Closing an energy window from both sides: one B=C bond and two empty orbitals of the molecule BB=C

The molecule CH₄B₂ (SMILES BB=C, with its heavy atoms numbered from the left). It lies in the yz plane. Bond lengths in Å: B2–C 1.40. We keep 4 electrons in 6 delocalized RHF/6-31G orbitals, named by their main parts, and freeze the other 16. Filled in the mean field: 1 = σ(B2–C), 2 = πx(B2–C). Empty: 3 = px(B1) + πx*(B2–C), 4 = py(B2), 5 = px(B1) − πx*(B2–C), 6 = σ*(B2–C).

H = Σ h_pq E_pq + ½ Σ (pq|rs)(E_pq E_rs − δ_qr E_ps), where E_pq = a_p†a_q + b_p†b_q, and a and b annihilate up and down electrons. Our bounds are for this finite model, defined by these rounded integrals, with h_pq = h_qp, (pq|rs) = (qp|rs) = (rs|pq) and all others zero. All energies are in millihartree.
h11 = −2333, h22 = −1593, h33 = −1004, h44 = −1328, h55 = −1097, h66 = −1118, h16 = 107, h23 = 188, h25 = 2, h35 = 331
(11|11) = 697, (11|22) = 462, (11|33) = 296, (11|44) = 444, (11|55) = 412, (11|66) = 625, (22|22) = 400, (22|33) = 287, (22|44) = 359, (22|55) = 366, (22|66) = 445, (33|33) = 366, (33|44) = 294, (33|55) = 333, (33|66) = 302, (44|44) = 498, (44|55) = 380, (44|66) = 446, (55|55) = 390, (55|66) = 417, (66|66) = 606
(12|12) = 59, (13|13) = 10, (14|14) = 32, (15|15) = 20, (16|16) = 127, (23|23) = 67, (24|24) = 11, (25|25) = 78, (26|26) = 25, (34|34) = 3, (35|35) = 98, (36|36) = 10, (45|45) = 15, (46|46) = 41, (56|56) = 35
(11|16) = −53, (11|23) = −76, (11|25) = −5, (11|35) = −111, (22|16) = −26, (22|23) = −53, (22|25) = 1, (22|35) = −83, (33|16) = −7, (33|23) = 24, (33|25) = 8, (33|35) = 44, (44|16) = 64, (44|23) = 14, (44|25) = −70, (44|35) = −42, (55|16) = 11, (55|23) = −4, (55|25) = −26, (55|35) = −29, (66|16) = −47, (66|23) = −65, (66|25) = −7, (66|35) = −107
(12|13) = −18, (12|15) = −5, (12|26) = 3, (12|36) = 19, (12|56) = −41, (13|15) = −8, (13|26) = 10, (13|36) = −8, (13|56) = 9, (14|46) = 34, (15|26) = −22, (15|36) = 3, (15|56) = 10, (16|23) = 57, (16|25) = −74, (16|35) = 32, (23|25) = −50, (23|35) = 61, (24|34) = 4, (24|45) = −11, (25|35) = −12, (26|36) = −5, (26|56) = −7, (34|45) = −5, (36|56) = −15

We want a narrow window on the energy E of the lowest singlet. Is the lower bound or the trial state more at fault? The variational 2-RDM (two-electron reduced density matrix) lower bound, or bootstrap, is a semidefinite program. Its unknowns are the one- and two-body moments (expectation values), and it minimizes ⟨H⟩ under conditions that the true state meets. The moments that it finds, the minimizer, need not be those of any state. They can be taken real, and averaged over spin rotations and the changes of orbitals' signs that leave H unchanged. We start with the sum rules ⟨N⟩ = 4, ⟨E_pq N⟩ = 4⟨E_pq⟩ and ⟨S²⟩ = 0, and with ⟨O†O⟩ ≥ 0 for every O that removes two electrons (the P condition), adds two (Q) or moves one (G). At each step we try further conditions, going on to larger ones, up to a limit, if none gains much. We shortlist them by their results, and from that list keep the cheapest that gains at least half as much as the best. We then try some larger trial states, and take the smallest that would gain more than that condition did. As if full CI were out of reach, we allow at most 89 coefficients.

For orbital 1, say, α1 = a1†a1, β1 = b1†b1, α1′ = 1 − α1, n1 = E11, m1 = 2 − n1, S1 is its spin, and z1, s1 and d1 project on zero, single and double occupation. A configuration lists the number of electrons in each orbital. The upper bound comes from a cheap configuration-interaction (CI) trial state, here CI in the configurations 220000, 110011, 202000 and 111001, at −5048.140. Its main configurations, with their weights rounded down, are 220000 98.0%, 202000 1.0%, 110011 0.54%, 111001 0.37%. We start from the minimizer's likeliest configuration, and add others, now and later, in order of their gains in perturbation theory. Numbers are computed in floating point unless they are called proved. Proved bounds are rounded outwards. Unproved energies and gains can be off by 1 in their last digit, as we round them so that they add up. Working uses the printed numbers, an expectation value given without working uses the unrounded moments, and a 0 may be a small number rounded.

Step 1. P, Q and G give −5073.587, which leaves a gap of 25.447. We show a few of the moments, rounded, in units of 10⁻⁴. We mostly pick ones that differ a lot from the trial state's, or that a test below depends on.
moment | meaning | trial state | minimizer
d6 | σ*(B2–C) doubly occupied | 0 | 32
m2 | holes in πx(B2–C) | 299 | 979
n5 | electrons in orbital 5 | 54 | 362
z2 | πx(B2–C) empty | 104 | 460
S2·S6 | spin correlation of πx(B2–C) and σ*(B2–C) | 18 | 26
E61² | a pair from σ(B2–C) to σ*(B2–C) | 0 | −1088
E32E52 | electrons from πx(B2–C) to orbital 3 and from πx(B2–C) to orbital 5 | 0 | 1826
Against the trial state, the minimizer changes the terms of H that move no electrons by +30.38. Among the others, it saves most on moving two electrons from πx(B2–C) to orbitals 3 and 5 (−18.26), then a pair from σ(B2–C) to σ*(B2–C) (−13.82), then a pair from πx(B2–C) to orbital 5 (−12.38).

Erdahl's T1 condition is ⟨O†O + OO†⟩ ≥ 0 for any sum O of products of three annihilators. The three-body terms cancel. T2 is like T1, but for products of a creator followed by two annihilators. The negative eigenvalues of the whole T1 matrix, over spin orbitals, add up to −102 in those units, with most weight on products of the orbitals 126 (24%), 116 (15%), 236 (11%) and 123 (10%). Those of T2 add up to −1035, led by 2†12 (4%), 2†26 (4%), 6†16 (4%) and 6†26 (4%).

To find the numbered tests, we scan thousands of simple inequalities at the minimizer, and pick a few that it breaks, favouring short ones with a large estimated gain.

(1) W = S1·S2 − 3 S2·S6 vanishes unless πx(B2–C) has an unpaired electron. If only orbital 1 has one too, W ≥ −¾, and if only 6 has, W ≥ −¾. If both have, W is −½ in the quartet and ½ ± ½√13 in the doublets. So, rounding down, W ≥ −(11/8) s2.
⟨(11/8) s2 + S1·S2 − 3 S2·S6⟩ = (11/8)(59) + (−40) − 3(26) ≈ −37, which is impossible. The trial state gives 45.

(2) The spin of πx(B2–C) can couple to σ*(B2–C) only while that holds one electron, and S2·S6 is −¾ in a singlet and ¼ in a triplet. So S2·S6 ≤ ¼ s6.
⟨¼ s6 − S2·S6⟩ = ¼(68) − 26 = −9, which is impossible. The trial state gives 4.6. Mixing in 9/13.6 ≈ 66% of the trial state would repair it, so alone it can close at most that much of the gap.

Braces limit O to some orbitals. Three sets in braces give the orbitals for each of O's three factors. Doublet or quartet limits O to that spin. We can ask that a few orbitals have a positive reduced density matrix, with only the electron numbers and spins that the other orbitals can complete. Its higher moments are new unknowns, shared with any other condition on those orbitals.
A condition's cost is its number of Lagrange multipliers: one for an equation or inequality, and r(r + 1)/2 for each spin block with r rows, which makes 2034 for P, Q and G. Its least eigenvalue is that of its matrix at the current minimizer, in the moments' units, with a row for each distinct product of operators. Its gain is the rise in the bound when we add it and solve again. A density matrix has a row for each allowed state. Higher moments are chosen to make the least eigenvalue as large as possible, even where kept conditions share them.
To search for good orbitals for a type of condition, we estimate the gains of many choices, solve with up to three of the most promising, and list the best. Other candidates may just take the orbitals of a numbered test. In all we solve with 14 conditions, and list 7.
condition | cost | least eigenvalue | gain
(2) alone | 1 | – | 0.066
(2) for every choice of orbitals | 30 | – | 0.118
quartet T2 on {1,2,6} | 45 | −11 | 0.095
quartet T1 on {1,2,3,4,5} | 55 | 5.7 | 0.000
density matrix of {1,2,6} | 91 | −1.6 | 0.449
T2 on {1,3,5}†{1}{2,6} | 99 | −11 | 0.224
(1) for every choice of orbitals | 120 | – | 0.087
We keep the density matrix of {1,2,6}, and the gap falls to 24.998.

We can also lower the upper bound. The trial state has 6 coefficients, one for each spin-adapted configuration, and we try some with more.
trial state | coefficients | fall in energy
the same CI with 201010 and 020002 added | 8 | 15.874
the same CI with 201010, 020002, 200020 and 020200 added | 10 | 22.472
CISD (up to two electrons moved from 220000) | 45 | 23.096
multireference CISD (up to two electrons moved from 220000 or 202000) | 66 | 23.346
We move to the same CI with 201010 and 020002 added, at −5064.014, and the gap falls to 9.124.

Step 2. The unit is now 10⁻⁵.
moment | meaning | trial state | minimizer
d4 | py(B2) doubly occupied | 0 | 99
n5 | electrons in orbital 5 | 1850 | 3507
m2n5 | holes in πx(B2–C) times electrons in orbital 5 | 3254 | 6609
S2·S4 | spin correlation of πx(B2–C) and py(B2) | 0 | −32
E52² | a pair from πx(B2–C) to orbital 5 | 0 | −15602

The negative eigenvalues of T1 add up to −961, led by 116 (14%), 126 (12%), 124 (11%) and 166 (9%). Those of T2 add up to −7922, led by 2†16 (5%), 6†25 (3%), 1†12 (3%) and 1†23 (3%).

(3) The spin of py(B2) can't pair fully with σ(B2–C) and πx(B2–C) at once. They have spin j ≤ 1, and its product with a spin ½ is at least −(j + 1)/2. So S4·(S1 + S2) ≥ −s4.
⟨s4 + S1·S4 + S2·S4⟩ = 9 + (−15) + (−32) = −38, which is impossible. The trial state gives 0.

(4) X = β2′ + α4 − β4 takes integer values, so X(X − 1) ≥ 0.
⟨½X(X − 1)⟩ = ⟨β4 + β2′α4 − β2′β4 − α4β4⟩ = 104 + 51 − 72 − 99 = −16, which is impossible. The trial state gives 0.

T2′ extends T2 by letting each of its two squares add its own single annihilators, on any of the same orbitals, to O.
We solve with 30 conditions, and list 9. From a long list like this one we also drop some at random, but never the best of all.
condition | cost | least eigenvalue | gain
(3) alone | 1 | – | 0.036
(4) alone | 1 | – | 0.022
density matrix of {2,4} | 15 | −4.1 | 0.022
density matrix of {1,2,4} | 91 | −5.2 | 0.062
T2 on {1,3,5}†{1}{2,6} | 99 | −52 | 0.078
density matrix of {1,4,5,6} | 507 | −3.4 | 0.197
T2 on {2,3,5,6}†{1,2}{3,6} | 664 | −51 | 0.114
T1 on {1,2,3,5,6} | 875 | −100 | 0.271
T2′ on {1,3,5,6}†{1,2,6}{1,2,6} | 1159 | −63 | 0.443
We keep T1 on {1,2,3,5,6}, and the gap falls to 8.853.

trial state | coefficients | fall in energy
CISD (up to two electrons moved from 220000) | 45 | 7.222
multireference CISD (up to two electrons moved from 220000 or 202000) | 66 | 7.472
multireference CISD (up to two electrons moved from 220000, 202000 or 201010) | 83 | 7.805
CISDT (up to three electrons moved from 220000) | 85 | 7.282
We move to CISD (up to two electrons moved from 220000), at −5071.236, and the gap falls to 1.631.

Step 3.
moment | meaning | trial state | minimizer
d4 | py(B2) doubly occupied | 44 | 113
m2 | holes in πx(B2–C) | 8786 | 9363
m2n4 | holes in πx(B2–C) times electrons in py(B2) | 39 | 354
S4·S6 | spin correlation of py(B2) and σ*(B2–C) | 0 | 25
E51E62 | electrons from σ(B2–C) to orbital 5 and from πx(B2–C) to σ*(B2–C) | 10 | 689
Against the trial state, the minimizer changes the terms of H that move no electrons by +3.91. Among the others, it saves most on moving two electrons from σ(B2–C) and πx(B2–C) to orbital 5 and σ*(B2–C) (−1.28), then a pair from σ(B2–C) to σ*(B2–C) (−1.13), then a pair from πx(B2–C) to orbital 3 (−0.72).

The negative eigenvalues of T1 add up to −441, led by 124 (25%), 116 (19%), 166 (10%) and 224 (7%). Those of T2 add up to −4973, led by 6†24 (6%), 2†16 (3%), 5†24 (3%) and 3†25 (3%).

(5) W = S2·S4 − 2 S4·S6 vanishes unless py(B2) has an unpaired electron. If only orbital 2 has one too, W ≥ −¾, and if only 6 has, W ≥ −½. If both have, W is −¼ in the quartet and ¼ ± ½√7 in the doublets. So, rounding down, W ≥ −(9/8) s4.
⟨(9/8) s4 + S2·S4 − 2 S4·S6⟩ = (9/8)(10) + (−36) − 2(25) ≈ −75, which is impossible. The trial state gives 0.

(6) The spin of σ*(B2–C) can couple to py(B2) only while that holds one electron. So S4·S6 ≤ ¼ s4.
⟨¼ s4 − S4·S6⟩ = ¼(10) − 25 = −22.5, which is impossible. The trial state gives 0.

We solve with 14 conditions, and list 9.
condition | cost | least eigenvalue | gain
density matrix of {4,6} | 15 | −11 | 0.029
(6) for every choice of orbitals | 30 | – | 0.045
density matrix of {2,4,6} | 91 | −4.9 | 0.107
(5) for every choice of orbitals | 120 | – | 0.060
quartet T2 on {1,3,5,6} | 300 | −27 | 0.086
density matrix of {1,2,4,6} | 507 | −4.6 | 0.285
T2′ on {1,4,6} | 606 | −31 | 0.090
T2′ on {1,3,5,6}†{1,2,6}{1,2,6} | 1159 | −50 | 0.288
doublet T2 on {1,2,3,5,6}†{1,2}{3,5,6} | 1830 | −41 | 0.038
We keep the density matrix of {1,2,4,6}, and the gap falls to 1.346.

trial state | coefficients | fall in energy
the same CI with 001012, 002002 and 000022 added | 48 | 0.705
multireference CISD (up to two electrons moved from 220000 or 202000) | 66 | 0.250
CI with at most two singly occupied orbitals | 75 | −10.785
CISDT (up to three electrons moved from 220000) | 85 | 0.060
We move to the same CI with 001012, 002002 and 000022 added, at −5071.941, and the gap falls to 0.641.

Step 4.
moment | meaning | trial state | minimizer
n4 | electrons in py(B2) | 88 | 187
m2n3 | holes in πx(B2–C) times electrons in orbital 3 | 11022 | 11291
m2n4 | holes in πx(B2–C) times electrons in py(B2) | 39 | 186
E53m2 | an electron from orbital 3 to orbital 5, times holes in πx(B2–C) | −8226 | −8291
E61E52 | electrons from σ(B2–C) to σ*(B2–C) and from πx(B2–C) to orbital 5 | 11080 | 11389

The negative eigenvalues of T1 add up to −194, led by 116 (15%), 126 (12%), 225 (9%) and 235 (8%). Those of T2 add up to −2126, led by 6†25 (4%), 3†25 (4%), 5†16 (3%) and 2†12 (3%).

(7) This tests the amplitude for moving an electron from orbital 3 to orbital 5 with the T2 operators u = b6†a2a5, v = b6†a2a3 and w = b6†a1a6, writing (u,v) for ⟨u†v + vu†⟩.
(u,u) = ⟨α2α5β6′ + α2′α5′β6⟩ = ⟨α5 − α2′α5 + α2′β6 − α5β6⟩ = 1714 − 1667 + 285 − 197 = 135
(v,v) = ⟨α2α3β6′ + α2′α3′β6⟩ = ⟨α3 − α2′α3 + α2′β6 − α3β6⟩ = 2893 − 2881 + 285 − 125 = 172
(w,w) = ⟨α1α6β6′ + α1′α6′β6⟩ = ⟨α6 − α1′α6 + α1′β6 − α6β6⟩ = 647 − 585 + 319 − 280 = 101
(u,v) = ⟨a5†a3 − a5†a3α2′ − a5†a3β6⟩ = −2152 − (−2129) − (−152) = 129
(u,w) = ⟨a1†a6†a5a2⟩ = 54
(v,w) = ⟨a1†a6†a3a2⟩ = −26
For O = 6u − 5v − 4w, (O,O) = 36(135) + 25(172) + 16(101) − 60(129) − 48(54) + 40(−26) = −596, which is impossible. The trial state gives 85.

We solve with 10 conditions, and list 7.
condition | cost | least eigenvalue | gain
(7) with any coefficients | 6 | −7.4 | 0.013
T2 on {6}†{1,2}{3,5,6} | 99 | −7.4 | 0.013
quartet T1 | 210 | 3.0 | 0.000
density matrix of {1,2,5,6} | 507 | −2.8 | 0.239
T2′ on {1,3,5,6}†{1,2,6}{1,2,6} | 1159 | −33 | 0.189
quartet T2 on {1,2,3,5,6} | 1275 | −35 | 0.265
doublet T2 on {1,2,3,5,6}†{1,2}{1,2,3,5,6} | 3240 | −41 | 0.124
We keep the density matrix of {1,2,5,6}, and the gap falls to 0.402.

trial state | coefficients | fall in energy
the same CI with 010210, 011200 and 002200 added | 51 | 0.048
the same CI with 010210, 011200, 002200, 001210, 101011, 000220, 012010 and 100201 added | 57 | 0.082
The condition gained more, so the trial state stays.

Step 5. The unit is now 10⁻⁴.
moment | meaning | trial state | minimizer
m1 | holes in σ(B2–C) | 133 | 140
n4 | electrons in py(B2) | 9 | 14
m1n4 | holes in σ(B2–C) times electrons in py(B2) | 14 | 22
E41² | a pair from σ(B2–C) to py(B2) | −360 | −448
E61E32 | electrons from σ(B2–C) to σ*(B2–C) and from πx(B2–C) to orbital 3 | −952 | −978
Against the trial state, the minimizer changes the terms of H that move no electrons by +1.01. Among the others, it saves most on moving a pair from σ(B2–C) to py(B2) (−0.28), then two electrons from σ(B2–C) and πx(B2–C) to orbital 3 and σ*(B2–C) (−0.28), then two electrons from σ(B2–C) and πx(B2–C) to orbital 5 and σ*(B2–C) (−0.28).

The negative eigenvalues of T1 add up to −10, led by 116 (21%), 223 (18%), 126 (11%) and 123 (8%). Those of T2 add up to −98, led by 3†23 (6%), 3†16 (5%), 6†23 (5%) and 5†23 (4%).

We solve with 10 conditions, and list 5.
condition | cost | least eigenvalue | gain
density matrix of {1,2,3,6} | 507 | −0.19 | 0.141
T2′ on {2,3,5} | 606 | −0.04 | 0.000
quartet T2 on {1,2,3,5,6} | 1275 | −1.9 | 0.096
doublet T2 on {1,2,3,5,6}†{1,2}{1,2,3,5,6} | 3240 | −1.6 | 0.039
T2 on {1,2,3,5,6}†{1,2}{1,2,3,5,6} | 3870 | −1.6 | 0.051
We keep the density matrix of {1,2,3,6}, and the gap falls to 0.261.

trial state | coefficients | fall in energy
the same CI with 010210, 011200 and 002200 added | 51 | 0.048
the same CI with 010210, 011200, 002200, 001210, 101011, 000220, 012010 and 100201 added | 57 | 0.082
The condition gained more, so the trial state stays.

We stop here, as the gap is under 0.3.

These five additions cost 2487. Leaving out each addition in turn would lose 0.000, 0.030, 0.088, 0.205 and 0.141. So the density matrix of {1,2,6} could now be dropped. For comparison, with the last trial state, P, Q and G would leave 0.669 with all of T1 at a cost of 2695, or 0.106 with all of T2′ at a cost of 30201.

For the conditions that we kept, the Lagrange multipliers write H as a constant plus terms with nonnegative expectation values (a sum-of-squares certificate, too long to print). Rounding them and the trial state, checking in exact arithmetic and rounding the result outwards proves −5072.203 ≤ E ≤ −5071.940.
Evaluating the certificate in the trial state shows where the remaining gap is, rounded so as to add up: 0.059 in P, 0.012 in Q, 0.106 in G, 0.007 in T1 on {1,2,3,5,6}, 0.027 in the density matrix of {1,2,4,6}, 0.022 in the density matrix of {1,2,5,6} and 0.028 in the density matrix of {1,2,3,6}. The other condition has under 0.001. Full CI, which is affordable here, gives −5072.031, so 0.090 of the gap is the trial state's own error.